Weighted clusters for the spin-1/2 Heisenberg model on a modulated face-centred cubic lattice, J = (−0.3, 1, 0.2, 0.4)

Spins 1/2 sit on an infinite face-centred cubic lattice with a periodic pattern of couplings. Its 3D cell has one site (A), and A(0,0,1) is A shifted by (0,0,1) cells. Each cell's six bonds form four symmetry classes:
class 1, J₁ = −0.3: A–A(0,0,1), A–A(1,−1,0) (making sheets)
class 2, J₂ = 1: A–A(0,1,0) (making chains)
class 3, J₃ = 0.2: A–A(1,0,1) (making chains)
class 4, J₄ = 0.4: A–A(1,0,0), A–A(0,1,1) (making sheets)
H = Σ J Sᵢ·Sⱼ counts each bond once, with ħ = 1. Bound the ground-state energy per site, e.

Bounds are rounded outwards (lower ones down, upper ones up). Gaps and percentages come from the printed numbers.

Let c₁, c₂, c₃, c₄ be the means of ⟨S·S⟩ over each class. Then e = −0.6 c₁ + c₂ + 0.2 c₃ + 0.8 c₄. Adding angular momenta shows −c₁ ≥ −1/4 on a bond, 2c₂ + 2c₄ ≥ −3/2 on a four-arm star (A, A(1,0,0), A(−1,0,0), A(0,1,0), A(0,−1,0)) and 2c₂ + 2c₃ ≥ −3/2 on a four-arm star (A, A(0,1,0), A(0,−1,0), A(1,0,1), A(−1,0,−1)). Multiplying by 0.6, 0.4 and 0.1 and summing gives e ≥ −0.9000.

Any state bounds e from above. These repeat a unit along the given cell vectors, perhaps with commuting or disjoint gates on top, so that interval arithmetic can evaluate them on the infinite lattice.
optimized unit | repeated by | e ≤
two unentangled spins | (1,1,1) (1,−1,0) (0,0,1) | −0.65 + 10⁻⁶
two spins with 12 commuting gates exp(−iθSᶻSᶻ), one a bond, in local axes | (1,1,1) (1,−1,0) (0,0,1) | −0.7300
one 4-site cluster | (1,1,1) (1,−1,1) (1,−1,−1) | −0.6847
one 4-site cluster joined by one 4-site gate | (1,1,1) (1,−1,1) (1,−1,−1) | −0.7199

For Anderson's cluster bound, spread one cell's total couplings, −0.6 for c₁, 1 for c₂, 0.2 for c₃ and 0.8 for c₄, over the matching terms in a cluster, to make an operator W. Averaged over its symmetry copies, ⟨W⟩ = e in the ground state, so e ≥ λ for its lowest eigenvalue λ. The weights can be tuned, and other terms added with weights that cancel over equivalent places, since neither changes that average. These are six of 50 clusters tried with tuned weights, each the best trade-off of bound and simplicity in its size range, except III, picked as a weaker contrast:
I, A with five of its twelve neighbours: A, A(−1,0,−1), A(−1,0,0), A(−1,1,0), A(0,−1,−1), A(0,−1,0)
II, A with seven of its twelve neighbours: A, A(−1,0,−1), A(−1,0,0), A(−1,1,0), A(0,−1,−1), A(0,−1,0), A(0,0,−1), A(0,1,0)
III, a class-4 square with six of its 26 neighbours: A, A(1,0,0), A(1,1,1), A(0,1,1), A(0,1,0), A(1,0,1), A(0,0,−1), A(−1,1,0), A(2,0,1), A(1,1,2)
IV, A with ten of its twelve neighbours: A, A(−1,0,−1), A(−1,0,0), A(−1,1,0), A(0,−1,−1), A(0,−1,0), A(0,0,−1), A(0,0,1), A(0,1,0), A(0,1,1), A(1,0,0)
V, A with its twelve neighbours: A, A(0,1,0), A(0,−1,0), A(1,0,1), A(−1,0,−1), A(0,0,1), A(0,0,−1), A(1,−1,0), A(−1,1,0), A(1,0,0), A(−1,0,0), A(0,1,1), A(0,−1,−1)
VI, A with its twelve neighbours and two further sites: A, A(0,1,0), A(0,−1,0), A(1,0,1), A(−1,0,−1), A(0,0,1), A(0,0,−1), A(1,−1,0), A(−1,1,0), A(1,−1,−1), A(−1,1,1), A(1,0,0), A(−1,0,0), A(0,1,1), A(0,−1,−1)

The table has certified lower bounds on e, with the number of free weights in brackets. The gap is from a row's best bound to the best trial state's energy, relative to that energy's magnitude, 0.7300.
cluster | sites | bonds by class | equal weights | tuned weights | added pair terms | added four-site terms | gap | seconds
I | 6 | 5+2+1+3 | −0.9965 | −0.9704 (7) | none free | −0.9700 (13) | 33% | <0.1
II | 8 | 6+4+1+6 | −0.9097 | −0.8616 (6) | −0.8616 (7) | −0.8616 (17) | 18% | 0.2
III | 10 | 8+2+6+8 | −0.9918 | −0.9463 (3) | −0.9438 (4) | −0.9436 (12) | 29% | 0.5
IV | 11 | 9+5+4+9 | −0.8894 | −0.8143 (23) | −0.8132 (39) | not run | 11% | 3
V | 13 | 12+6+6+12 | −0.8885 | −0.8053 (6) | −0.8053 (9) | not run | 10% | 1
VI | 15 | 16+6+6+16 | −0.8972 | −0.8053 (8) | −0.8040 (14) | not run | 10% | 15
On VI, tuned weights close 55% of the gap from −0.8972 and added pair terms 0.78%. The 8 sites of II beat the 10 of III by 0.082.

Number the sites of V from 1 to 13. Each row's terms share its weight evenly.
for | terms | equal weight | mean in a ground state of that W | tuned weight
c₁ | 1–6, 1–7, 1–8, 1–9 | −0.2 | 0.198 | −1.11
c₁ | 2–10, 2–12, 3–11, 3–13 | −0.2 | 0.197 | 0.41
c₁ | 4–10, 4–12, 5–11, 5–13 | −0.2 | 0.220 | 0.1
c₂ | 1–2, 1–3 | 1/3 | −0.404 | 0.93
c₂ | 6–12, 7–13, 8–10, 9–11 | 2/3 | −0.557 | 0.07
c₃ | 1–4, 1–5 | 1/15 | −0.237 | 0.27
c₃ | 6–11, 7–10, 8–13, 9–12 | 2/15 | −0.192 | −0.07
c₄ | 1–10, 1–11, 1–12, 1–13 | 4/15 | −0.240 | 0.92
c₄ | 2–7, 2–9, 3–6, 3–8 | 4/15 | −0.274 | −0.12
c₄ | 4–6, 4–8, 5–7, 5–9 | 4/15 | −0.304 | 0
Equal weights let c₂ be −0.557 on 6–12 but −0.404 on the equivalent 1–2. Tuning gives these two terms the weights 0.018 and 0.47, and both means become −0.385 in a mixture of the tuned W's lowest states. For total Sᶻ = 1/2, 3/2, 5/2, 7/2, 9/2, W's lowest levels are −0.8055, −0.8053, −0.7657, −0.7067, −0.6214, and no other sector goes below the least of them. With these rounded weights, interval Cholesky factorization proves W ≥ −0.8056, so e ≥ −0.8056. The table's −0.8053 comes from a separate certificate, with the weights tuned to seven decimals.

The best lower bound is the table's entry for VI with added pair terms, whose certificate isn't printed. So −0.8040 ≤ e ≤ −0.7300, which is 0.0800 to 0.1540 below the unentangled state's −0.65. Quantum Monte Carlo on 1000 sites at temperature 1/40 gives an uncertified −0.7397 ± 0.0002, 87% of the way from the lower bound to the upper.
uncertified mean | optimum of cluster VI | best trial state | difference × coefficient in e
c₁ | 0.2399 | 0.2270 | 0.0077
c₂ | −0.3823 | −0.3383 | 0.0440
c₃ | −0.2498 | −0.2375 | 0.0025
c₄ | −0.2848 | −0.2601 | 0.0198
The last column adds up to 0.0740, which is cluster VI's gap.

Retuning cluster V, without added terms, at other values of J₁ gives these bounds, beside its uncertified means:
J₁ | e ≥ | c₁ | c₂ | c₃ | c₄
−0.9 | −1.0970 | 0.25 | −0.37 | −0.27 | −0.29
−0.7 | −0.9991 | 0.24 | −0.37 | −0.26 | −0.29
−0.5 | −0.9018 | 0.24 | −0.38 | −0.26 | −0.29
−0.1 | −0.7104 | 0.23 | −0.40 | −0.24 | −0.27
0.1 | −0.6194 | 0.22 | −0.42 | −0.22 | −0.25
0.5 | −0.5634 | −0.16 | −0.44 | −0.15 | 0.08
Used as a trial state at another J₁, the original ground state has energy e + (2c₁)(J₁ + 0.3), which can't be below that row's bound. Since e ≤ −0.7300, J₁ = 0.1 gives c₁ ≥ (−0.6194 + 0.7300)/0.8 ≥ 0.138.